Anticommutators of three-fermion operators for the Hubbard model on a graph of nine sites and ten bonds

The number of electrons is free. H is the hopping below for each spin, plus U(n↑ − ½)(n↓ − ½) on each site. Enclose the lowest eigenvalue E₀ for
  (a) the hopping (−c₁†c₂ − 3c₂†c₃ − 3c₂†c₄ − 2c₃†c₅ − 2c₄†c₅ − 3c₄†c₆ − 3c₄†c₇ − 3c₅†c₈ − 3c₇†c₈ − 2c₈†c₉ + h.c.), with U = 16, 16, 8, 16, 8, 8, 8, 8, 8 site by site
  (b) the hopping (−4c₁†c₂ − 4c₂†c₃ − 3c₂†c₄ − 3c₃†c₅ − 4c₄†c₅ − 4c₄†c₆ − 4c₄†c₇ − 4c₅†c₈ − c₇†c₈ − 3c₈†c₉ + h.c.), with U = 16, 8, 8, 16, 16, 8, 16, 16, 16 site by site
  (c) the hopping (−2c₁†c₂ − 2c₂†c₃ − 4c₂†c₄ − 2c₃†c₅ − 2c₄†c₅ − 2c₄†c₆ − 4c₄†c₇ − c₅†c₈ − c₇†c₈ − 2c₈†c₉ + h.c.), with U = 8

Bounds are rounded outwards (lower ones down, upper ones up). Percentages come from the rounded numbers as printed.

(a) For the annihilator χ of one site and spin, let ζ = 2n − 1 for the opposite spin there. Let η be (U/8)ζχ plus each neighbour's annihilator times a share of that bond's hopping. Then η†η + ηη† is the number r², the sum of the squared coefficients. With A = rχ + η and B = rχ − η, A†A + BB† = 2r(r + K), where K is the site's shares of the bonds plus half its interaction. So K ≥ −r. Take
  at c₁, η = 2ζc₁ − (1/2)c₂, r² = 4 + 1/4 = 17/4
  at c₂, η = 2ζc₂ − (1/2)c₁ − 2c₃ − c₄, r² = 4 + 1/4 + 4 + 1 = 37/4
  at c₃, η = ζc₃ − c₂ − c₅, r² = 1 + 1 + 1 = 3
  at c₄, η = 2ζc₄ − 2c₂ − (3/2)c₅ − (5/2)c₆ − 2c₇, r² = 4 + 4 + 9/4 + 25/4 + 4 = 41/2
  at c₅, η = ζc₅ − c₃ − (1/2)c₄ − c₈, r² = 1 + 1 + 1/4 + 1 = 13/4
  at c₆, η = ζc₆ − (1/2)c₄, r² = 1 + 1/4 = 5/4
  at c₇, η = ζc₇ − c₄ − c₈, r² = 1 + 1 + 1 = 3
  at c₈, η = ζc₈ − 2c₅ − 2c₇ − (3/2)c₉, r² = 1 + 4 + 4 + 9/4 = 45/4
  at c₉, η = ζc₉ − (1/2)c₈, r² = 1 + 1/4 = 5/4
Each bond's two shares add up to its hopping, so H is the sum of the K over sites and spins, and E₀ ≥ −2(√17/2 + √37/2 + √3 + √82/2 + √13/2 + √5/2 + √3 + 3√5/2 + √5/2) = −4√3 − 5√5 − √13 − √17 − √37 − √82 ≥ −40.9754.

For an upper bound, use a product of dimers, between which hopping has mean 0. A dimer with hopping t and repulsions U and U′ has the ground-state energy −√(4t² + (U + U′)²/16), and a lone electron has −U/4. Take the dimers 2–3, 4–6 and 7–8, and one electron on each remaining site. Then E₀ ≤ −√(36 + 36) − √(36 + 36) − √(36 + 16) − 4 − 2 − 2 = −8 − 12√2 − 2√13 ≤ −32.1816.

Hence −40.9754 ≤ E₀ ≤ −32.1816, a gap of 107% of the trial energy's depth below the level of separate atoms (at −24).

(b) Take
  at c₁, η = 2ζc₁ − (3/2)c₂, r² = 4 + 9/4 = 25/4
  at c₂, η = ζc₂ − (5/2)c₁ − (5/2)c₃ − c₄, r² = 1 + 25/4 + 25/4 + 1 = 29/2
  at c₃, η = ζc₃ − (3/2)c₂ − c₅, r² = 1 + 9/4 + 1 = 17/4
  at c₄, η = 2ζc₄ − 2c₂ − (5/2)c₅ − (7/2)c₆ − 3c₇, r² = 4 + 4 + 25/4 + 49/4 + 9 = 71/2
  at c₅, η = 2ζc₅ − 2c₃ − (3/2)c₄ − 2c₈, r² = 4 + 4 + 9/4 + 4 = 57/4
  at c₆, η = ζc₆ − (1/2)c₄, r² = 1 + 1/4 = 5/4
  at c₇, η = 2ζc₇ − c₄ − (1/2)c₈, r² = 4 + 1 + 1/4 = 21/4
  at c₈, η = 2ζc₈ − 2c₅ − (1/2)c₇ − (3/2)c₉, r² = 4 + 4 + 1/4 + 9/4 = 21/2
  at c₉, η = 2ζc₉ − (3/2)c₈, r² = 4 + 9/4 = 25/4
So E₀ ≥ −2(5/2 + √58/2 + √17/2 + √142/2 + √57/2 + √5/2 + √21/2 + √42/2 + 5/2) ≥ −54.5045.

Take the dimers 1–2, 3–5, 4–6 and 8–9, and one electron on each remaining site. Then E₀ ≤ −√(64 + 36) − √(36 + 36) − √(64 + 36) − √(36 + 64) − 4 = −34 − 6√2 ≤ −42.4852.

Hence −54.5045 ≤ E₀ ≤ −42.4852, a gap of 96% of the trial energy's depth below the level of separate atoms (at −30).

(c) Take
  at c₁, η = ζc₁ − (1/2)c₂, r² = 1 + 1/4 = 5/4
  at c₂, η = ζc₂ − (3/2)c₁ − c₃ − (3/2)c₄, r² = 1 + 9/4 + 1 + 9/4 = 13/2
  at c₃, η = ζc₃ − c₂ − c₅, r² = 1 + 1 + 1 = 3
  at c₄, η = ζc₄ − (5/2)c₂ − (3/2)c₅ − (3/2)c₆ − 3c₇, r² = 1 + 25/4 + 9/4 + 9/4 + 9 = 83/4
  at c₅, η = ζc₅ − c₃ − (1/2)c₄ − (1/2)c₈, r² = 1 + 1 + 1/4 + 1/4 = 5/2
  at c₆, η = ζc₆ − (1/2)c₄, r² = 1 + 1/4 = 5/4
  at c₇, η = ζc₇ − c₄ − (1/2)c₈, r² = 1 + 1 + 1/4 = 9/4
  at c₈, η = ζc₈ − (1/2)c₅ − (1/2)c₇ − c₉, r² = 1 + 1/4 + 1/4 + 1 = 5/2
  at c₉, η = ζc₉ − c₈, r² = 1 + 1 = 2
So E₀ ≥ −2(√5/2 + √26/2 + √3 + √83/2 + √10/2 + √5/2 + 3/2 + √10/2 + √2) ≥ −34.2987.

Take the dimers 1–2, 3–5, 4–7 and 8–9, and one electron on each remaining site. Then E₀ ≤ −√(16 + 16) − √(16 + 16) − √(64 + 16) − √(16 + 16) − 2 = −2 − 12√2 − 4√5 ≤ −27.9148.

Hence −34.2987 ≤ E₀ ≤ −27.9148, a gap of 64% of the trial energy's depth below the level of separate atoms (at −18).